The transverse-field Ising model on a six-armed star, at Γ = 1

With Pauli matrices on 7 sites, H = C − Γ Σ Xᵢ and C = Σ J ZᵢZⱼ over 6 bonds:
J = 1 on 1–2, 1–3, 1–4, 1–5, 1–6, 1–7
Bound the lowest energy E₀.

Bounds are rounded outwards (lower ones down, upper ones up), and the values g(b) are rounded down before they are summed. Errors come from the printed bounds.

C is least, −6, in 2 configurations, such as {1} down. So −6 − 7×1 = −13 ≤ E₀ ≤ −7, the energy with every X = 1. Give each site half of its bonds' energy, of size at most ½Σ|J|. Xᵢ anticommutes with that, so E₀ ≥ −6×√(1² + 0.5²) − √(1² + 3²) ≥ −9.871.

No off-diagonal element is positive, so E₀ ≥ min Hψ/ψ over configurations, for any ψ > 0 (Barta). Take ψ = r^(C/2) with r = 0.71. If flipping site i raises C by 2bᵢ, then Hψ/ψ = Σ g(bᵢ) with g(b) = −b/2 − 0.71ᵇ, which is at least −3.129 at b = 6, −2.255 at 4, −1.505 at 2, −1.21 at 1, −1 at 0, −0.909 at −1, −0.984 at −2, −1.936 at −4, −4.807 at −6. The worst configuration at each value of C:
C | configurations | down spins of the worst | Hψ/ψ
−6 | 2 | {1} | g(6) + 6g(1) ≥ −10.389
−4 | 12 | {1,2} | g(4) + 5g(1) + g(−1) ≥ −9.214
−2 | 30 | {1,2,3} | g(2) + 4g(1) + 2g(−1) ≥ −8.163
0 | 40 | {2,3,4} | 3g(1) + g(0) + 3g(−1) ≥ −7.357
2 | 30 | {2,3} | 2g(1) + 4g(−1) + g(−2) ≥ −7.04
4 | 12 | {2} | g(1) + 5g(−1) + g(−4) ≥ −7.691
6 | 2 | {} | 6g(−1) + g(−6) ≥ −10.261
So Barta's bound is E₀ ≥ −10.389.

The eigenvector certifies −8.74754 ≤ E₀ ≤ −8.74753. It has mean X ≈ 0.72, and weight ≈ 0.32 on the 2 minima of C. Optimized Barta and Rayleigh bounds, with sizes counted after symmetry, and errors from that upper end relative to the 1.74753 that it gains below −7:
  log ψ ∝ C (1 parameter): −10.378 (93%) and −8.662 (4.9%)
  + ZᵢZⱼ at distance 2 (2 parameters): −9.087 (19%) and −8.729 (1.1%)
  + any function of each bᵢ (6 parameters): −8.74754 (<0.01%) and −8.74753 (<0.01%)
Minimizing ⟨H⟩ subject only to ⟨O†O⟩ ≥ 0 needs no enumeration. It gives −8.908 (9.2%; 8 moments) with O spanned by 1 and single Paulis, −8.908 (9.2%; 9 moments) with bond ZZ too and −8.785 (2.1%; 13 moments) with all bond strings.

The two simple lower bounds at other fields, each retuned:
Γ | anticommutation ≥ | r | Barta ≥ | E₀ ≤
0.25 | −6.37 | 0.541 | −6.82 | −6.19
3 | −22.50 | 0.857 | −22.62 | −21.51
10 | −70.52 | 0.9516 | −70.53 | −70.15